CH₃⁸⁺ as an irregular planar cluster: a two-sided bound from Temple's inequality, with the next level bounded by Sturmians

An electron moves around these fixed nuclei, with positions (x, y, z) in bohr:
  1: charge 6 at (0, 0, 0)
  2: charge 1 at (0.18, −0.04, 0)
  3: charge 1 at (0.16, 0.14, 0)
  4: charge 1 at (0.34, 0.02, 0)
E is the ground-state energy. In atomic units, without the constant repulsion between the nuclei, H = −∇²/2 + V, where V is the sum over the nuclei of −(charge)/(distance from the nucleus). Write Δ for ∇².
A variational calculation with many Gaussians gives E ≈ −29.729 (computed). It guides the search, but the proof does not rely on it. The task is to bound E from both sides, without a basis set. Proved bounds are rounded outwards at each step, and the window comes from the printed bounds.

Let E₁ be the next level among states that are even in z, as the lowest one is. On these states (H − E)(H − E₁) ≥ 0, as no level lies between. For a trial state with mean ⟨H⟩ < E₁ and variance σ² = ⟨H²⟩ − ⟨H⟩², that gives
  ⟨H⟩ − σ²/(E₁ − ⟨H⟩) ≤ E ≤ ⟨H⟩ (Temple's inequality).
E₁ may be replaced by a proved lower bound that is still above ⟨H⟩, but not by a variational estimate, which is too high. So first bound E₁ from below.

Let T = (k² − ∇²)/2. By the Birman–Schwinger principle, H has as many levels below −k²/2 as −kT⁻¹V has eigenvalues above k. For one nucleus of charge Z, that operator's eigenvalues are Z/n, and its eigenfunctions are the Sturmians of shell n, which are hydrogen-like orbitals that all have the exponent k. Keep the shells n ≤ N on each nucleus, and raise its other eigenvalues to Z/(N + 1). In the inner product ⟨f|T|g⟩, that gives
  −kT⁻¹V ≤ C + F,
where the number C is the sum of Z/(N + 1) over the nuclei, and F is the sum of Z(1/n − 1/(N + 1)) times the projection on each shell that is kept. F has finite rank, so its eigenvalues are those of a small matrix of the Sturmians' overlaps. These are polynomials times exponentials, such as (1 + kR) exp(−kR) for two 1s Sturmians a distance R apart. If C plus F's second largest eigenvalue on these states is at most k, then E₁ ≥ −k²/2. Here are the smallest such k, rounded up, as shells are added:
  N | size of the matrix | C | k | F's two largest eigenvalues | −k²/2, rounded down
  1 | 4 | 4.500 | 5.02 | 3.781, 0.519 | −12.7
  2 | 16 | 3.000 | 4.75 | 5.258, 1.746 | −11.3
One more step, not shown, raises the bound by less than 5% of its distance from the computed E, so it is not kept. At k = 4.75, the condition was verified in interval arithmetic, which proves E₁ ≥ −11.3.

Terms that are alike share a coefficient, and are written as sums:
  Σ is over all the nuclei
  Σ_B is over nucleus 2
  Σ_C is over nucleus 3
  Σ_K is over the pair (2, 4), 0.17 apart
  Σ_L is over the pair (1, 2), 0.18 apart
  Σ_M is over the pair (1, 3), 0.21 apart
  Σ_N is over the pair (2, 3), 0.18 apart
  Σ_O is over the pair (3, 4), 0.22 apart
  Σ_U is over the triple (1, 2, 3)
Inside a sum, a, b and d are the electron's distances from the first, second and third nucleus. So |∇a| = 1 and Δa = 2/a, and c = ∇a·∇b is the cosine of the angle between the directions to the two nuclei. Also r² = x² + y² + z².

Now take ψ = P, with P a combination of Slater-like functions, so that Hψ = VP − ΔP/2. The variance is the mean square of Hψ/ψ − ⟨H⟩, the deviation of the local energy. The tables of regions show where that is large, but do not steer the search. Each round scans a fixed list of functions, with exponents and constants sized from the variational calculation, skipping any that are nearly combinations of those in use. Of the candidates that do not raise ⟨H⟩ too far, it keeps the one that gives the least σ². The others shown are sampled afterwards, favouring a low σ² or ⟨H⟩ but leaving out near-ties with the one kept. These rounds are only computed, and the last state is then treated rigorously.

Using the computed E, draw an exponent at random near 0.9√(−2E), and round it. Start with equal orbitals on all the nuclei, P = Σ(exp(−6.8a)).
Then ⟨H⟩ ≈ −25.0 and σ² ≈ 350. Temple's correction is about 350/14 ≈ 25.

Round 1. The variance comes from these regions:
  region | probability | share of σ² | mean deviation there
  within 0.05 of nucleus 1 | 1% | 12% | −60
  within 0.05 of nucleus 2 | 1% | 15% | 47
  within 0.05 of nucleus 3 | 1% | 18% | 60
  within 0.05 of nucleus 4 | 1% | 22% | 80
  in between | 81% | 33% | −1
  over 0.3 from every nucleus | 15% | under 0.5% | −1.7
Some of the candidates have these Laplacians:
  f = Σ_C(exp(−6.8a)), Δf = Σ_C((46.24 − 13.6/a) exp(−6.8a)).
  f = Σ_L(exp(−5.44a − 1.36b)), Δf = Σ_L((−10.88/a − 2.72/b + 1.8496(17 + 8c)) exp(−5.44a − 1.36b)).
  f = Σ_K((a + b) exp(−3.4a − 3.4b)), Δf = Σ_K((2/a − 6.8(a + b)/a + 2/b − 6.8(a + b)/b − 13.6(1 + c) + 23.12(1 + c)(a + b)) exp(−3.4a − 3.4b)).
  f = Σ_M(exp(−5.44a − 1.36b)), Δf = Σ_M((−10.88/a − 2.72/b + 1.8496(17 + 8c)) exp(−5.44a − 1.36b)).
With the coefficients that minimize σ² for each of the 90 candidates, the results include:
  function | its coefficient | ⟨H⟩ | σ²
  Σ_C(exp(−6.8a)) | −0.30 | −25.11 | 338
  Σ_L(exp(−5.44a − 1.36b)) | 42 | −29.56 | 18.8
  Σ_K((a + b) exp(−3.4a − 3.4b)) | 11 | −23.23 | 163
  Σ_M(exp(−5.44a − 1.36b)) | 43 | −29.47 | 22.8
Keep Σ_L(exp(−5.44a − 1.36b)). Rounded, P = Σ(exp(−6.8a)) + 40 Σ_L(exp(−5.44a − 1.36b)).
Then ⟨H⟩ ≈ −29.6 and σ² ≈ 19. Temple's correction is about 19/18 ≈ 1.1.

Round 2. The variance comes from these regions:
  region | probability | share of σ² | mean deviation there
  within 0.05 of nucleus 1 | 2% | 40% | −13
  within 0.05 of nucleus 2 | 1% | 14% | 15
  within 0.05 of nucleus 3 | under 0.5% | 6% | −14
  over 0.3 from every nucleus | 16% | 5% | 2.4
  elsewhere | 81% | 35% | −0.2
Some of the candidates have these Laplacians:
  f = Σ_M(exp(−6.8a)/(0.5 + b)), Δf = Σ_M((−13.6/(a(0.5 + b)) + 46.24/(0.5 + b) − 2/(b(0.5 + b)²) + 13.6c/(0.5 + b)² + 2/(0.5 + b)³) exp(−6.8a)).
  f = Σ_M(exp(−6.8a)/(0.2 + b)), Δf = Σ_M((−13.6/(a(0.2 + b)) + 46.24/(0.2 + b) − 2/(b(0.2 + b)²) + 13.6c/(0.2 + b)² + 2/(0.2 + b)³) exp(−6.8a)).
  f = Σ_O(exp(−6.8a − 3.4b)), Δf = Σ_O((−13.6/a − 6.8/b + 11.56(5 + 4c)) exp(−6.8a − 3.4b)).
  f = Σ_N((b² − a²) exp(−20b)), Δf = Σ_N((40a²/b − 120b − 400a² + 80ac + 400b²) exp(−20b)).
With the coefficients that minimize σ² for each of the 89 candidates, the results include:
  function | its coefficient | ⟨H⟩ | σ²
  Σ_M(exp(−6.8a)/(0.5 + b)) | 8.7 | −29.70 | 3.69
  Σ_M(exp(−6.8a)/(0.2 + b)) | 4.1 | −29.66 | 9.41
  Σ_O(exp(−6.8a − 3.4b)) | −28 | −29.60 | 15.1
  Σ_N((b² − a²) exp(−20b)) | −22 | −29.56 | 17.9
Keep Σ_M(exp(−6.8a)/(0.5 + b)). Rounded, P = Σ(exp(−6.8a)) + 20 Σ_L(exp(−5.44a − 1.36b)) + 8.7 Σ_M(exp(−6.8a)/(0.5 + b)).
Then ⟨H⟩ ≈ −29.70 and σ² ≈ 3.8. Temple's correction is about 3.8/18 ≈ 0.21.

Round 3. The variance comes from these regions:
  region | probability | share of σ² | mean deviation there
  within 0.05 of nucleus 1 | 2% | 8% | 0.2
  within 0.05 of nucleus 2 | 1% | 10% | 5
  within 0.05 of nucleus 3 | 1% | 11% | 6
  within 0.05 of nucleus 4 | under 0.5% | 1% | within ±0.5
  in between | 82% | 64% | −0.3
  over 0.3 from every nucleus | 14% | 6% | 1.0
Some of the candidates have these Laplacians:
  f = Σ_N((b² − a²) exp(−10b)), Δf = Σ_N((20a²/b − 60b − 100a² + 40ac + 100b²) exp(−10b)).
  f = Σ_N((a + b) exp(−3.4a − 3.4b)), Δf = Σ_N((2/a − 6.8(a + b)/a + 2/b − 6.8(a + b)/b − 13.6(1 + c) + 23.12(1 + c)(a + b)) exp(−3.4a − 3.4b)).
  f = Σ_M(exp(−10a − 10b)), Δf = Σ_M((−20/a − 20/b + 200 + 200c) exp(−10a − 10b)).
With the coefficients that minimize σ² for each of the 88 candidates, the results include:
  function | its coefficient | ⟨H⟩ | σ²
  Σ_M(exp(−6.8a)/(0.2 + b)) | −1.7 | −29.711 | 2.26
  Σ_N((b² − a²) exp(−10b)) | 4.5 | −29.700 | 3.62
  Σ_N((a + b) exp(−3.4a − 3.4b)) | 2.7 | −29.694 | 3.38
  Σ_M(exp(−10a − 10b)) | −6.6 | −29.716 | 1.65
Keep Σ_M(exp(−10a − 10b)). Rounded, P = Σ(exp(−6.8a)) + 13 Σ_L(exp(−5.44a − 1.36b)) + 9.4 Σ_M(exp(−6.8a)/(0.5 + b)) − 7 Σ_M(exp(−10a − 10b)).
Then ⟨H⟩ ≈ −29.716 and σ² ≈ 1.7. Temple's correction is about 1.7/18 ≈ 0.094.

Round 4. The variance comes from these regions:
  region | probability | share of σ² | mean deviation there
  within 0.05 of nucleus 1 | 3% | 5% | 0.6
  within 0.05 of nucleus 2 | 1% | 15% | 4
  within 0.05 of nucleus 3 | under 0.5% | 7% | −2.9
  within 0.05 of nucleus 4 | under 0.5% | 10% | 6
  in between | 82% | 56% | −0.1
  over 0.3 from every nucleus | 14% | 7% | 0.6
Some of the candidates have these Laplacians:
  f = x² exp(−6.8√(0.03 + r²))/(0.03 + r²), Δf = (2/(0.03 + r²) − 47.6x²/((0.03 + r²)√(0.03 + r²)) − 14x²/(0.03 + r²)² + 46.24r²x²/(0.03 + r²)² + 34r²x²/((0.03 + r²)²√(0.03 + r²)) + 8r²x²/(0.03 + r²)³) exp(−6.8√(0.03 + r²)).
  f = Σ_L(exp(−1.36a − 5.44b)), Δf = Σ_L((−2.72/a − 10.88/b + 1.8496(17 + 8c)) exp(−1.36a − 5.44b)).
  f = Σ_K(b² exp(−6.8a)), Δf = Σ_K((6 − 13.6b²/a + 46.24b² − 27.2bc) exp(−6.8a)).
  f = Σ_B(a exp(−10a)), Δf = Σ_B((2/a − 40 + 100a) exp(−10a)).
  f = Σ_L((a − b) exp(−6.8a)), Δf = Σ_L((2/a − 13.6(a − b)/a − 2/b + 13.6(c − 1) + 46.24(a − b)) exp(−6.8a)).
  f = Σ_K((a² − b²) exp(−10a)), Δf = Σ_K((−60a + 20b²/a + 100a² − 100b² + 40bc) exp(−10a)).
With the coefficients that minimize σ² for each of the 87 candidates, the results include:
  function | its coefficient | ⟨H⟩ | σ²
  x² exp(−6.8√(0.03 + r²))/(0.03 + r²) | 1.4 | −29.716 | 1.49
  Σ_L(exp(−1.36a − 5.44b)) | −0.30 | −29.715 | 1.61
  Σ_K(b² exp(−6.8a)) | −6.2 | −29.720 | 1.47
  Σ_B(a exp(−10a)) | 3.7 | −29.720 | 1.19
  Σ_L((a − b) exp(−6.8a)) | −1.7 | −29.714 | 1.59
  Σ_K((a² − b²) exp(−10a)) | 11 | −29.716 | 1.23
Keep Σ_B(a exp(−10a)). Rounded, P = Σ(exp(−6.8a)) + 12 Σ_L(exp(−5.44a − 1.36b)) + 9 Σ_M(exp(−6.8a)/(0.5 + b)) − 6 Σ_M(exp(−10a − 10b)) + 4 Σ_B(a exp(−10a)).
Then ⟨H⟩ ≈ −29.719 and σ² ≈ 1.2. Temple's correction is about 1.2/18 ≈ 0.067.

Round 5. The variance comes from these regions:
  region | probability | share of σ² | mean deviation there
  within 0.05 of nucleus 1 | 3% | 8% | 0.1
  within 0.05 of nucleus 2 | 1% | 3% | −0.7
  within 0.05 of nucleus 3 | 1% | 3% | −0.5
  within 0.05 of nucleus 4 | under 0.5% | 17% | 7
  in between | 82% | 60% | −0.1
  over 0.3 from every nucleus | 13% | 9% | 0.6
Some of the candidates have these Laplacians:
  f = Σ_O((b² − a²) exp(−10b)), Δf = Σ_O((20a²/b − 60b − 100a² + 40ac + 100b²) exp(−10b)).
  f = Σ_B(a exp(−6.8a)), Δf = Σ_B((2/a − 27.2 + 46.24a) exp(−6.8a)).
  f = Σ_O((b² − a²) exp(−20b)), Δf = Σ_O((40a²/b − 120b − 400a² + 80ac + 400b²) exp(−20b)).
  f = Σ_C(a³ exp(−6.8a)), Δf = Σ_C((12a − 54.4a² + 46.24a³) exp(−6.8a)).
With the coefficients that minimize σ² for each of the 86 candidates, the results include:
  function | its coefficient | ⟨H⟩ | σ²
  Σ_U(abd exp(−2.3a − 2.3b − 2.3d)) | −8.5 | −29.723 | 1.09
  Σ_C(exp(−6.8a)) | 0.23 | −29.720 | 1.14
  Σ_O((b² − a²) exp(−10b)) | 5.3 | −29.721 | 0.762
  Σ_B(a exp(−6.8a)) | −1.2 | −29.721 | 1.17
  Σ_O((b² − a²) exp(−20b)) | 3.8 | −29.720 | 0.836
  Σ_C(a³ exp(−6.8a)) | −6.4 | −29.723 | 1.12
Keep Σ_O((b² − a²) exp(−10b)). Rounded, P = Σ(exp(−6.8a)) + 9 Σ_L(exp(−5.44a − 1.36b)) + 8 Σ_M(exp(−6.8a)/(0.5 + b)) − 6 Σ_M(exp(−10a − 10b)) + 3 Σ_B(a exp(−10a)) + 5 Σ_O((b² − a²) exp(−10b)).
Then ⟨H⟩ ≈ −29.721 and σ² ≈ 0.78. Temple's correction is about 0.78/18 ≈ 0.043.
One more round still finds a gain, but only five rounds were planned, so stop here.

For the last state kept, integration with interval arithmetic on boxes, with separate bounds at the nuclei and far away, gives −29.7249 ≤ ⟨H⟩ ≤ −29.7173 and σ² ≤ 0.791. Temple's correction is at most 0.791/18.4 ≤ 0.0430, which proves −29.7679 ≤ E ≤ −29.7173, a window of 0.051.